Dicke model of 2 qubits with a direct dipole coupling

N = 2 qubits with Pauli matrices X, Y, Z couple to an untruncated mode through q = a + a† and y = ΣXᵢ/√N. In units of a's quantum,
H = a†a + 0.125ΣZᵢ + 0.5qy − 0.25y².
Enclose the ground energy E over all spin sectors, and ⟨q²⟩.

Bounds are rounded outwards (lower ones down, upper ones up), and product states' energies are rounded up. Gaps come from the printed numbers.

With |A|² = A†A, a†a = |a − a†|²/4 + q²/4 − 1/2, so the commuting coordinates x = (q, y) have the potential xᵀKx/4, with K = [1, 1; 1, −1]. The qubits' splitting is Δ = 0.25. If their total spin were an oscillator (Holstein–Primakoff), the squared frequencies would be the eigenvalues of diag(1, 0.25)(K + diag(0, 0.25)), so z² − 0.8125z − 0.4375 = 0 and z ≈ −0.370, 1.18. A negative root means that ⟨X⟩ = 0 is unstable at large N, so there is no estimate. A product state with ⟨X⟩ = 0.986, and each mode in its best Gaussian state, gives E ≤ −1.0208. Ritz's method on 243 permutation-symmetric states about ⟨X⟩ = 0 gives E ≤ −1.0386, a gain of C ≈ 0.0178.

From below, subtract |A|²/4 for one operator A on each mode and each qubit, as if the ground state were a Gaussian in x.
For a: A = (a − a†) + 0.99q + 0.99y. Its commutator leaves (0.99 − 1)/2 = −0.005.
For a qubit: A = −icY + 1.42(X − y/√2) + (0.12q + 0.18y)/√2. Its own X has the weight 1.42 + (0.18 − 1.42)/2 = 0.8, so c = 0.25/0.8 ≈ 0.31250 makes the commutator supply 0.125Z. In the sum over the group, Σ(X − y/√N)² = N − y² and its cross terms cancel, so the group costs 2(c² + 1.42²)/4 ≤ 1.0571.
Let W's rows be the linear forms in x that end each A. What is left of K is
K + diag(0, 1.42²) − WᵀW = [0.0055, −0.0017; −0.0017, 0.0039].
That is positive semidefinite, with the nonzero pivots 0.0055, 0.0034, so E ≥ −0.005 − 1.0571 = −1.0621.

With more digits, and with parts of W left out:
restriction | lower bound | gap/C | time
no x in the mode's A (adiabatic) | −1.522 | 27 | 10 ms
W diagonal | −1.450 | 23 | 10 ms
no q in the qubits' A | −1.060 | 1.2 | 10 ms
no y in the mode's A | −1.414 | 21 | 10 ms
no restriction | −1.0546 | 0.90 | 10 ms

Re-optimized squares give H + 0.05q² ≥ −0.9284 and H − 0.05q² ≥ −1.2263. Subtracting E ≤ −1.0386 and dividing shows 2.204 ≤ ⟨q²⟩ ≤ 3.754 in the ground state, where a's vacuum has 1.

With one thing changed, and C taken afresh in each row:
change | product state's ⟨X⟩ | its energy | oscillator estimate | E | gap/C
mode–qubit couplings × 0.25 | 0.896 | −0.5868 | unstable | [−0.6293, −0.6279] | 0.034
× 0.5 | 0.943 | −0.6666 | unstable | [−0.7094, −0.7041] | 0.14
× 0.75 | 0.972 | −0.810 | unstable | [−0.850, −0.838] | 0.43
× 1.5 | 0.996 | −1.6363 | unstable | [−1.6598, −1.6412] | 3.8
× 2 | 0.998 | −2.5068 | unstable | [−2.5232, −2.5081] | 12
each N × 4 | 0.991 | −4.0666 | unstable | [−4.0814, −4.0683] | 7.7
each N × 20 | 0.992 | −20.3164 | unstable | [−20.3286, −20.3178] | 7.7